Intermediate Hamiltonians for the Gaussian-screened Coulomb potential in two dimensions

In the continuum in two dimensions, H = −½∇² + V(r) in atomic units, with V(r) = −e^(−0.02r²)/r. Bound the lowest level E with |m| = 1 and with |m| = 2, by splitting off a solvable Coulomb Hamiltonian H₀ and projecting the rest on N functions. Errors, in brackets, are relative to the binding energy.

Bounds are rounded outwards (lower ones down, upper ones up), and the Sturmians' κ and Z in the safe direction. Errors come from the printed numbers.

Write H = H₀ + W with W > 0. By Cauchy–Schwarz, W ≥ Σ|i⟩(B⁻¹)ᵢⱼ⟨j| for any N functions, where Bᵢⱼ = ⟨i|1/W|j⟩. Bazley takes H₀'s lowest eigenstates, so the levels are bounded below by those of an N×N matrix, but capped at the first level of H₀ that is left out. Ritz's upper bound uses ⟨i|W|j⟩ in place of B⁻¹. Integrals and eigenvalues are enclosed in interval arithmetic, and errors are measured from the middle of a validated node count's interval. The tables give that matrix's lowest eigenvalue, the cap, and the resulting bounds.

For |m| = 1, −0.172230580 < E < −0.172230579, and the next level is between −0.002095 and −0.002094. The base potential −1.05/r leaves W = 1.05/r − e^(−0.02r²)/r. H₀'s levels begin −0.245, −0.0882 and −0.045, and its first two reduced radial functions are r^(3/2) e^(−7r/10) and (1 − 7r/25)r^(3/2) e^(−21r/50). In the first, ⟨1/W⟩ ≈ 13.94757, whose inverse 0.0716971 replaces ⟨W⟩ ≈ 0.0730925. For N = 2, with normalized functions, B ≈ [[13.94757, 0.9214848], [0.9214848, 11.53378]] and B⁻¹ ≈ [[0.0720775, −0.00575859], [−0.00575859, 0.0871619]].
N | matrix's lowest | cap | lower | Ritz | lower, next level
1 | −0.173303 | −0.0882 | −0.1734 (0.68%) | −0.17190 (0.19%) | −0.0882 (4110%)
2 | −0.173115 | −0.045 | −0.17312 (0.52%) | −0.17208 (0.087%) | −0.0450 (2050%)
3 | −0.173058 | −49/1800 | −0.17306 (0.48%) | −0.17211 (0.070%) | −0.0273 (1200%)
4 | −0.173033 | −441/24200 | −0.17304 (0.47%) | −0.172133 (0.057%) | −0.0183 (774%)
6 | −0.173012 | −0.0098 | −0.17302 (0.46%) | −0.172143 (0.051%) | −0.00980 (368%)

Bound Coulomb states are not complete, but the Sturmians Sₙ, which are r^(3/2) e^(−κr) times Laguerre polynomials orthonormal in the weight 1/r, are. With a base −Z/r, they make H₀ + ½κ² diagonal, with entries κ(n + 1.5) − Z for n = 0, 1, …. Projecting W on Sₙ/r then proves E ≥ −½κ² if that diagonal plus B⁻¹ is positive, and no omitted entry is negative. Any Z ≥ 1 keeps W positive, and Z is taken about as large as the omitted entries allow. The Ritz column uses its own κ, at which −½κ² is its result. For N = 1, κ = 0.5874 and Z = 1.46 give the entries −0.5789 and 0.0085, and B⁻¹ ≈ 0.5789078 lifts the first to 7.8×10⁻⁶. For N = 2, κ = 0.586961 and Z = 2 give the entries −1.1195585, −0.5325975 and 0.0543635. Then B ≈ [[0.885383695, 0.0925695250], [0.0925695250, 0.782451102]], and the sum [[0.024040921, −0.13529594], [−0.13529594, 0.76144411]] has determinant 8.3×10⁻⁷.
N | κ | Z | lower | Sturmian Ritz | time
1 | 0.5874 | 1.46 | −0.17252 (0.17%) | −0.159 (7.7%) | 50 ms
2 | 0.586961 | 2 | −0.172262 (0.018%) | −0.17202 (0.12%) | 0.2 s
3 | 0.5869168 | 2.6 | −0.1722357 (0.0030%) | −0.172195 (0.021%) | 0.4 s
4 | 0.58690887 | 3.2 | −0.17223102 (0.00026%) | −0.172217 (0.0079%) | 0.8 s
From below, one Sturmian beats the best result with six bound states.

For |m| = 2, −0.0004547 < E < −0.0004546. With the base −1.05/r, H₀'s levels begin −0.0882, −0.045 and −49/1800, and its first two reduced radial functions are r^(5/2) e^(−21r/50) and (1 − 3r/25)r^(5/2) e^(−3r/10). In the first, ⟨1/W⟩ ≈ 11.38532, whose inverse 0.0878324 replaces ⟨W⟩ ≈ 0.0888199. For N = 2, with normalized functions, B ≈ [[11.38532, −0.4807548], [−0.4807548, 16.16809]] and B⁻¹ ≈ [[0.0879428, 0.00261496], [0.00261496, 0.0619280]].
N | matrix's lowest | cap | lower | Ritz
1 | −0.0003676 | −0.045 | −0.0450 (9800%) | 0.00062 (236%)
2 | −0.0006463 | −49/1800 | −0.0273 (5900%) | 0.000266 (159%)
3 | −0.0007743 | −441/24200 | −0.0183 (3930%) | −0.000094 (79%)
4 | −0.0007743 | −441/33800 | −0.0131 (2780%) | −0.000097 (79%)
6 | −0.0007790 | −441/57800 | −0.00763 (1580%) | −0.000135 (70%)
The cap sets the lower bound on E at N = 1, 2, 3, 4 and 6.

With Sturmians, the entries are κ(n + 2.5) − Z. For N = 1, κ = 0.3 and Z = 1.05 give the entries −0.3 and 0, and B⁻¹ ≈ 0.563868 lifts the first to 0.26. For N = 2, κ = 0.234 and Z = 1.05 give the entries −0.465, −0.231 and 0.003. Then B ≈ [[1.40480, 0.513887], [0.513887, 1.65373]], and the sum [[0.338140, −0.249571], [−0.249571, 0.451246]] has determinant 0.090.
N | κ | Z | lower | Sturmian Ritz | time
1 | 0.3 | 1.05 | −0.0450 (9800%) | none found | 60 ms
2 | 0.234 | 1.05 | −0.0274 (5930%) | none found | 0.2 s
3 | 0.191 | 1.05 | −0.0183 (3930%) | none found | 0.3 s
4 | 0.162 | 1.05 | −0.0132 (2800%) | none found | 0.4 s
6 | 0.1236 | 1.05 | −0.00764 (1580%) | none found | 0.9 s
From below, these Sturmians don't beat the best result with six bound states.